Three-index conditions on a few orbitals: FSiC⁻, (8e, 7o)

The model geometry is Cs, with these bond lengths in Å: Si–C 1.71; Si–F 1.69. Angle: F–Si–C 143°. H is the Coulomb Hamiltonian of 8 electrons in the 7 natural orbitals of a ¹A′ CASSCF/cc-pVDZ solution, with 11 inner orbitals (9 a′, 2 a″) kept full. This finite model is defined by its integrals in double precision, and its lower bounds say nothing about the continuum.

Orbitals (Cs labels; main atomic weights):
1 (a′): σ(Si–C); C 2s 67%, Si 3s 15%
2 (a′): mixed; C 2p 67%, Si 3p 15%
3 (a″): π(Si–C); C 2p 50%, Si 3p 48%
4 (a′): mixed; Si 3p 32%, Si 3s 27%, C 2p 25%
5 (a′): in-plane π*(Si–C); C 2p 62%, Si 3p 20%
6 (a″): π*(Si–C); C 2p 49%, Si 3p 49%
7 (a′): σ*(Si–C); Si 3p 32%, C 2p 32%, Si 3s 21%

The determinant Φ with occupations |2222000⟩ lies at −426.0734 hartree. E is H's lowest singlet eigenvalue, in millihartree (mEh) from there, and −E will be called the correlation energy. On which orbitals must T1 and T2′ be imposed to mend the DQG lower bound?

Energy bounds are rounded outwards (lower ones down, upper ones up). The gaps and percentages that follow come from the printed numbers.

⟨H⟩ is linear in the one- and two-electron density matrices (the moments), so its minimum under conditions that every state obeys is a lower bound, here certified in interval arithmetic. The minimizing moments are called the optimum. With annihilators a, occupations n = a†a and their total N, ⟨B†B⟩ ≥ 0 for any linear combination B of monomials aa (D), a†a† (Q) or a†a (G). For aaa (T1) or a†aa (T2), the three-electron terms cancel in ⟨B†B + BB†⟩ ≥ 0. T2′ is ⟨B†B + CC†⟩ ≥ 0, where C is of type a†aa and B adds single annihilators to it. The moments are spin-invariant, and obey the sum rules ⟨X(N − 8)⟩ = ⟨XS_z⟩ = 0 for X = 1 or a†a.

Full CI (260 ¹A′ functions) gives a state Ψ with the leading weights |2222000⟩ 0.854, |2220200⟩ 0.041, |2211110⟩ 0.030, |2202020⟩ 0.021, |2112011⟩ 0.014, |2022002⟩ 0.0095 and occupations 1.990, 1.946, 1.894, 1.857, 0.147, 0.112, 0.054. Ψ proves E ≤ −125.969 and is numerically exact, so a lower bound's gap to that is its own slack. DQG gives E ≥ −140.09 in 0.1 s, a gap of 14.121 mEh, or 11% of the correlation energy.

Restricted to k orbitals, T1 and T2′ are matrices with one row for each operator, or k(2k² − k + 1) spin-adapted rows. The DQG optimum, with (uncertified) occupations 1.982, 1.927, 1.870, 1.839, 0.188, 0.129, 0.066, violates them by over 10⁻⁵ on 5 of the 21 pairs, 29 of the 35 triples and 35 of the 35 quadruples of orbitals. An eigenvalue is the least value of a condition's mean square over B with coefficients of norm 1. Each line below adds the conditions on one of the most violated sets to DQG, or on all sets of a size at once, as separate matrices.
orbitals | rows | lowest eigenvalue | E ≥ | DQG gap closed
{3,6} | 14 | −0.0033 | −140.05 | 0.3%
{3,4} | 14 | −0.0031 | −140.02 | 0.5%
{3,4,5} | 48 | −0.0089 | −139.83 | 1.8%
{3,5,6} | 48 | −0.0088 | −139.95 | 1.0%
{2,3,4} | 48 | −0.0063 | −139.86 | 1.6%
{3,4,5,6} | 116 | −0.020 | −139.12 | 6.9%
{2,3,4,5} | 116 | −0.011 | −139.57 | 3.7%
{3,5,6,7} | 116 | −0.011 | −139.61 | 3.4%
{2,4,5,7} | 116 | −0.010 | −139.43 | 4.7%
all pairs | 294 | – | −139.97 | 0.8%
all triples | 1680 | – | −139.14 | 6.7%
all quadruples | 4060 | – | −136.73 | 24%

Now grow the best of those quadruples, 3 [π(Si–C)], 4 [mixed], 5 [in-plane π*(Si–C)] and 6 [π*(Si–C)], by adding each time the orbital that exposes the lowest eigenvalue. The DQG optimum violates T1 on the set. For B = a₆↑a₃↓a₃↑ (braces are anticommutators), {B†, B} = n₃↑n₃↓n₆↑ + (1−n₃↑)(1−n₃↓)(1−n₆↑) = 1 − n₃↑ − n₃↓ − n₆↑ + n₃↑n₃↓ + n₃↑n₆↑ + n₃↓n₆↑ has the mean 0.007 in Ψ, but −0.003 in that optimum.
The DQG optimum violates T2′ on the set. Take B₁ = a†₃↓a₆↓a₄↑ and B₂ = a†₄↓a₅↓a₄↑.
rounded mean of | Ψ | DQG
{B₁†, B₁} = (1−n₃↓)n₄↑n₆↓ + n₃↓(1−n₄↑)(1−n₆↓) = n₃↓ − n₃↓n₄↑ − n₃↓n₆↓ + n₄↑n₆↓ | 0.079 | 0.081
{B₂†, B₂} = n₄↑(1−n₄↓)n₅↓ + (1−n₄↑)n₄↓(1−n₅↓) | 0.031 | 0.020
{B₁†, B₂} = −[n₄↑ + (1−n₄↑)]a†₄↓a†₆↓a₅↓a₃↓ = −a†₄↓a†₆↓a₅↓a₃↓ | 0.040 | 0.048
In the last column the cross term's size exceeds the Cauchy–Schwarz limit √(0.081×0.020) = 0.040. For B = B₁ − 2B₂, ⟨B†B + BB†⟩ = 0.081 + 4×0.020 − 4×0.048 = −0.031, against 0.043 in Ψ. With 116 rows on {3,4,5,6} (0.2 s), E ≥ −139.12: 6.9% of the DQG gap is closed.

Adding orbital 1, 2 or 7 would expose an eigenvalue of −0.0086, −0.0099 or −0.0095, so 2 [mixed] is next. The previous optimum violates T1 on the enlarged set. Take B₁ = a₆↑a₃↑a₂↑ and B₂ = a₆↑a₄↑a₃↑.
rounded mean of | Ψ | optimum
{B₁†, B₁} = n₂↑n₃↑n₆↑ + (1−n₂↑)(1−n₃↑)(1−n₆↑) = 1 − n₂↑ − n₃↑ − n₆↑ + n₂↑n₃↑ + n₂↑n₆↑ + n₃↑n₆↑ | 0.0085 | 0.0057
{B₂†, B₂} = n₃↑n₄↑n₆↑ + (1−n₃↑)(1−n₄↑)(1−n₆↑) | 0.0031 | 0.0004
{B₁†, B₂} = −[n₃↑n₆↑ − (1−n₃↑)(1−n₆↑)]a†₂↑a₄↑ = (1 − n₃↑ − n₆↑)a†₂↑a₄↑ | 0.0022 | 0.0032
In the last column the cross term's size exceeds the Cauchy–Schwarz limit √(0.0057×0.0004) = 0.0015. For B = B₁ − 2B₂, ⟨B†B + BB†⟩ = 0.0057 + 4×0.0004 − 4×0.0032 = −0.0055, against 0.0121 in Ψ.
The previous optimum violates T2′ on the enlarged set. Take B₁ = a†₅↓a₆↑a₄↑, B₂ = a†₃↓a₄↑a₂↑ and B₃ = a†₄↓a₄↑a₃↑.
rounded mean of | Ψ | optimum
{B₁†, B₁} = n₄↑(1−n₅↓)n₆↑ + (1−n₄↑)n₅↓(1−n₆↑) = n₅↓ − n₄↑n₅↓ + n₄↑n₆↑ − n₅↓n₆↑ | 0.0745 | 0.0865
{B₂†, B₂} = n₂↑(1−n₃↓)n₄↑ + (1−n₂↑)n₃↓(1−n₄↑) | 0.0283 | 0.0396
{B₃†, B₃} = n₃↑n₄↑(1−n₄↓) + (1−n₃↑)(1−n₄↑)n₄↓ | 0.0080 | 0.0031
{B₁†, B₂} = −[n₄↑ + (1−n₄↑)]a†₃↓a†₆↑a₅↓a₂↑ = −a†₃↓a†₆↑a₅↓a₂↑ | −0.0011 | −0.0003
{B₁†, B₃} = −[n₄↑ + (1−n₄↑)]a†₄↓a†₆↑a₅↓a₃↑ = −a†₄↓a†₆↑a₅↓a₃↑ | 0.0158 | 0.0155
{B₂†, B₃} = −[n₄↑ + (1−n₄↑)]a†₂↑a†₄↓a₃↓a₃↑ = −a†₂↑a†₄↓a₃↓a₃↑ | −0.0036 | −0.0098
For B = B₁ − B₂ − 4B₃, the last column gives ⟨B†B + BB†⟩ = 0.0865 + 0.0396 + 16×0.0031 + 2×0.0003 − 8×0.0155 − 8×0.0098 = −0.0261, against 0.0778 in Ψ. With 230 rows on {2,3,4,5,6} (0.4 s), E ≥ −138.29: 13% of the DQG gap is closed.

Adding orbital 1 or 7 would expose an eigenvalue of −0.012 or −0.013, so 7 [σ*(Si–C)] is next. The previous optimum violates T1 on the enlarged set. For B = a₇↑a₃↑a₂↑, {B†, B} = n₂↑n₃↑n₇↑ + (1−n₂↑)(1−n₃↑)(1−n₇↑) = 1 − n₂↑ − n₃↑ − n₇↑ + n₂↑n₃↑ + n₂↑n₇↑ + n₃↑n₇↑ has the mean 0.002 in Ψ, but −0.003 in that optimum.
The previous optimum violates T2′ on the enlarged set. For B = a†₆↓a₇↑a₂↑, {B†, B} = n₂↑(1−n₆↓)n₇↑ + (1−n₂↑)n₆↓(1−n₇↑) = n₆↓ − n₂↑n₆↓ + n₂↑n₇↑ − n₆↓n₇↑ has the mean 0.0034 in Ψ, but −0.0017 in that optimum. With 402 rows on {2,3,4,5,6,7} (0.8 s), E ≥ −134.75: 38% of the DQG gap is closed.

Orbital 1 [σ(Si–C)] comes last. With 644 rows on {1,2,3,4,5,6,7} (2.4 s), E ≥ −127.271: 91% of the DQG gap is closed, and 1.302 mEh (1.0% of the correlation energy) is left.

Leaving one orbital out loses part of the full gain, from DQG to T1 and T2′ on all orbitals:
orbital | occupation in Ψ | E ≥ | share of the full gain lost
1 [σ(Si–C)] | 1.990 | −134.75 | 58%
2 [mixed] | 1.946 | −135.43 | 64%
3 [π(Si–C)] | 1.894 | −134.90 | 60%
4 [mixed] | 1.857 | −136.51 | 72%
5 [in-plane π*(Si–C)] | 0.147 | −134.73 | 58%
6 [π*(Si–C)] | 0.112 | −135.29 | 63%
7 [σ*(Si–C)] | 0.054 | −135.18 | 62%